Effective mass along ∇x from the ground state's density, in a tetragonal lattice with space group P4/mnc

In the infinite continuum, H = −∇² + (∇²√ρ)/√ρ has ground state √ρ, where

ρ = 1 − 0.3 C₁ − 0.6 C₂
C₁ = cos x cos z + cos y cos z
C₂ = sin 2x sin y − sin x sin 2y

The coordinates are the phases of the reciprocal basis vectors, in which ∇² = ∂x² + ∂y² + 0.75∂z². For small k along ∇x the lowest band is φ|k|². Bound φ = m/m*, which is also a mean-field condensate's superfluid fraction at this density.

Bounds and percentage ranges are rounded outwards (lower limits down, upper ones up). Percentages come from the printed numbers.

For periodic u, the state √ρ exp(iκ(x + u)) has energy κ²J, where J = ⟨ρ|∇(x + u)|²⟩ is a mean over the cell. The best u is exact to order κ², so φ = min J. Subdividing the cell proves 0.04 ≤ ρ ≤ 1.96, so φ ≥ 0.04. By Cauchy–Schwarz, any conserved current also gives a lower bound. A uniform one gives φ ≥ 1/⟨1/ρ⟩ ≥ 0.63, and straight streamlines (Leggett) the mean of each line's harmonic mean, φ ≥ 0.69. At fixed x, ρ averages to 1, so no u(x) improves on φ ≤ 1.

Any u has a residual r = ∇·ρ∇(x + u), and correcting it would lower J by exactly ⟨r (−∇·ρ∇)⁻¹ r⟩. Replacing ρ there by its extremes puts the minimum between J − R/0.04 and J − R/1.96, where R = ⟨r (−∇²)⁻¹ r⟩. These 18 waves are needed, with −∇²f = tf:

wave | t | mean square
f₁ = sin x cos z | 1.75 | 1/4
f₂ = cos 2x sin y | 5 | 1/4
f₃ = cos x sin 2y | 5 | 1/4
f₄ = sin x cos y | 2 | 1/4
f₅ = cos x sin y cos z | 2.75 | 1/8
f₆ = sin 2x | 4 | 1/2
f₇ = sin 2y cos z | 4.75 | 1/4
f₈ = sin x cos y cos 2z | 5 | 1/8
f₉ = sin 2x cos 2z | 7 | 1/4
f₁₀ = cos 2x sin 2y cos z | 8.75 | 1/8
f₁₁ = sin 3x cos y | 10 | 1/4
f₁₂ = sin x cos 3y | 10 | 1/4
f₁₃ = cos 3x sin y cos z | 10.75 | 1/8
f₁₄ = cos x sin 3y cos z | 10.75 | 1/8
f₁₅ = sin 4x | 16 | 1/2
f₁₆ = sin 3x cos 3y | 18 | 1/4
f₁₇ = sin 4x cos 2y | 20 | 1/4
f₁₈ = sin 2x cos 4y | 20 | 1/4

∇x·∇C₁ = −f₁ and ∇x·∇C₂ = 2 f₂ − f₃. So u = 0 has r = 0.3 f₁ − 1.2 f₂ + 0.6 f₃ and R = 0.3²×(1/4)/1.75 + 1.2²×(1/4)/5 + 0.6²×(1/4)/5 ≈ 0.1029, giving −1.58 ≤ φ ≤ 0.95, which gains nothing from below. Next vary u in f₁, f₂ and f₃.

−∇·(C₁∇f₁) = (1/2) f₄ + (1/2) f₆ + (5/4) f₈ + (7/8) f₉
−∇·(C₂∇f₁) = −(1/8) f₅ − (3/8) f₇ + (11/8) f₁₀ − (15/8) f₁₃
−∇·(C₁∇f₂) = (3/2) f₅ + 3 f₁₀ + (7/2) f₁₃
−∇·(C₂∇f₂) = (1/4) f₄ − (5/4) f₁₁ − (5/4) f₁₂ + 2 f₁₅ + (9/4) f₁₆ − (5/2) f₁₇
−∇·(C₁∇f₃) = (3/2) f₅ + 2 f₇ + 3 f₁₀ + (7/2) f₁₄
−∇·(C₂∇f₃) = (1/4) f₄ − (1/2) f₆ + (5/4) f₁₁ − (5/4) f₁₂ − (9/4) f₁₆ + (5/2) f₁₈

With coefficients c₁, c₂ and c₃, J = 1 − 0.15 c₁ + 0.6 c₂ − 0.3 c₃ + 0.4375 c₁² + 1.25 c₂² + 1.25 c₃². Near its minimum, u = 0.17 f₁ − 0.24 f₂ + 0.12 f₃ has J ≈ 0.897 and
r = 0.0025 f₁ + 0.0075 f₄ − 0.06675 f₅ − 0.0105 f₆ + 0.03375 f₇ + 0.06375 f₈ + 0.044625 f₉ + 0.03225 f₁₀ + 0.27 f₁₁ + 0.09 f₁₂ − 0.44325 f₁₃ + 0.126 f₁₄ − 0.288 f₁₅ − 0.486 f₁₆ + 0.36 f₁₇ + 0.18 f₁₈.
Then R ≈ 0.01286 (its largest parts being 26% from f₁₆, 20% from f₁₅ and 18% from f₁₃), so 0.57 ≤ φ ≤ 0.90. The best u has the symmetry of ∇x·∇ρ, and all such waves up to a cutoff give:

symmetrized waves in u | J ≤ | φ ≥ | φ ≤ | width/(1 − φ) | time
10 with t ≤ 5 | 0.90 | 0.58 | 0.90 | 260% | 1 ms
23 with t ≤ 10 | 0.90 | 0.61 | 0.89 | 228% | 1 ms
51 with t ≤ 17 | 0.89 | 0.71 | 0.89 | 146% | 1 ms
113 with t ≤ 30 | 0.880 | 0.840 | 0.880 | 33% | 3 ms
251 with t ≤ 52.75 | 0.878 | 0.864 | 0.878 | 11% | 10 ms
494 with t ≤ 84 | 0.8772 | 0.8717 | 0.8771 | 4.4% | 25 ms

So 1.1401 ≤ m*/m ≤ 1.1472. The table's percentages take 1 − φ as 0.1229. Second order in ρ − 1 gives 1 − 0.1029, which is provably too high, by 16% to 20% of 1 − φ. Along ∇z, φ lies in [0.979, 0.980], so that direction is lighter.

Changing the modulation gives:

ρ | second order | certified φ
1 − 0.15 C₁ − 0.3 C₂ | 0.974 | [0.973, 0.974]
1 − 0.6 C₂ | 0.910 | [0.892, 0.895]
1 − 0.3 C₁ | 0.987 | [0.986, 0.987]